A triangle in the magnetic field B = 0.8

The vertices are (0, 0), (9, 5) and (5, 8). Bound the lowest eigenvalue λ₁ of the continuum (−i∇ − A)², with curl A = B and hard walls.

Bounds, including that on |A|, are rounded outwards (lower ones down, upper ones up). Percentages come from the printed bounds.

The flux is 0.8×23.5/2π = 2.99 quanta. Take A = B(0.3x − 0.6y + 1.7, 0.4x − 0.3y − 0.7).

corner | A/B | squared
(0, 0) | (1.7, −0.7) | 3.38
(9, 5) | (1.4, 1.4) | 3.92
(5, 8) | (−1.6, −1.1) | 3.77

So |A| ≤ 1.98B, and by the triangle inequality no √λₙ moves faster than 1.98 per unit of B. If the bound so carried for level n exceeds Ritz value n − 1, Lehmann–Goerisch restores tight lower bounds below n. Each step thus spends at least one level. At B = 0, where Lehmann–Goerisch starts the chain from Liu's bound on a higher level, 1.1374 ≤ λ₁ ≤ 1.1375. Each row carries one bound to the next field, checks it against the Ritz value below it, and encloses λ₁ there.

at the old B | new B | carried bound | Ritz | λ₁
λ₂₃ ≥ 15.74 | 0.035 | (√15.74 − 0.0693)² ≥ 15.19 | λ₂₂ ≤ 15.08 | 1.137 to 1.138
λ₂₀ ≥ 14.42 | 0.08 | (√14.42 − 0.0891)² ≥ 13.75 | λ₁₉ ≤ 13.62 | 1.139 to 1.140
λ₁₉ ≥ 13.50 | 0.105 | (√13.50 − 0.0495)² ≥ 13.13 | λ₁₈ ≤ 13.01 | 1.140 to 1.141
λ₁₈ ≥ 12.91 | 0.135 | (√12.91 − 0.0594)² ≥ 12.48 | λ₁₇ ≤ 12.30 | 1.142 to 1.143
λ₁₇ ≥ 12.20 | 0.17 | (√12.20 − 0.0693)² ≥ 11.72 | λ₁₆ ≤ 11.63 | 1.145 to 1.146
λ₁₆ ≥ 11.53 | 0.215 | (√11.53 − 0.0891)² ≥ 10.93 | λ₁₅ ≤ 10.84 | 1.150 to 1.151
λ₁₅ ≥ 10.76 | 0.25 | (√10.76 − 0.0693)² ≥ 10.31 | λ₁₄ ≤ 10.22 | 1.154 to 1.155
λ₁₃ ≥ 10.00 | 0.32 | (√10.00 − 0.1386)² ≥ 9.142 | λ₁₂ ≤ 9.103 | 1.165 to 1.166
λ₁₂ ≥ 9.041 | 0.37 | (√9.041 − 0.099)² ≥ 8.455 | λ₁₁ ≤ 8.385 | 1.175 to 1.176
λ₁₁ ≥ 8.364 | 0.4 | (√8.364 − 0.0594)² ≥ 8.023 | λ₁₀ ≤ 7.939 | 1.181 to 1.182
λ₁₀ ≥ 7.920 | 0.475 | (√7.920 − 0.1485)² ≥ 7.106 | λ₉ ≤ 7.024 | 1.199 to 1.200
λ₉ ≥ 7.015 | 0.54 | (√7.015 − 0.1287)² ≥ 6.349 | λ₈ ≤ 6.316 | 1.217 to 1.218
λ₈ ≥ 6.308 | 0.565 | (√6.308 − 0.0495)² ≥ 6.061 | λ₇ ≤ 6.004 | 1.224 to 1.225
λ₇ ≥ 5.995 | 0.665 | (√5.995 − 0.198)² ≥ 5.064 | λ₆ ≤ 5.021 | 1.258 to 1.259
λ₆ ≥ 5.017 | 0.735 | (√5.017 − 0.1386)² ≥ 4.415 | λ₅ ≤ 4.370 | 1.284 to 1.285
λ₅ ≥ 4.367 | 0.8 | (√4.367 − 0.1287)² ≥ 3.845 | λ₄ ≤ 3.727 | 1.31066 to 1.31067

After 16 steps with 651 quintic functions (2.7 s), 1.31066 ≤ λ₁ ≤ 1.31067, a width of 0.0058% of the magnetic shift, which is about 1.31067 − 1.1374 = 0.17327. Also 2.058 ≤ λ₂ ≤ 2.059 and 2.908 ≤ λ₃ ≤ 2.909. The Landau bound λ₁ ≥ B reaches 61% of λ₁, and the diamagnetic bound, which is the field-free 1.1374, reaches 87%. Uncertified, the field-free state has the position covariance C ≈ [0.749, 0.261; 0.261, 0.654], so its shift B² det C/tr C ≈ 0.192 in the best linear gauge is 1.11 times the true one.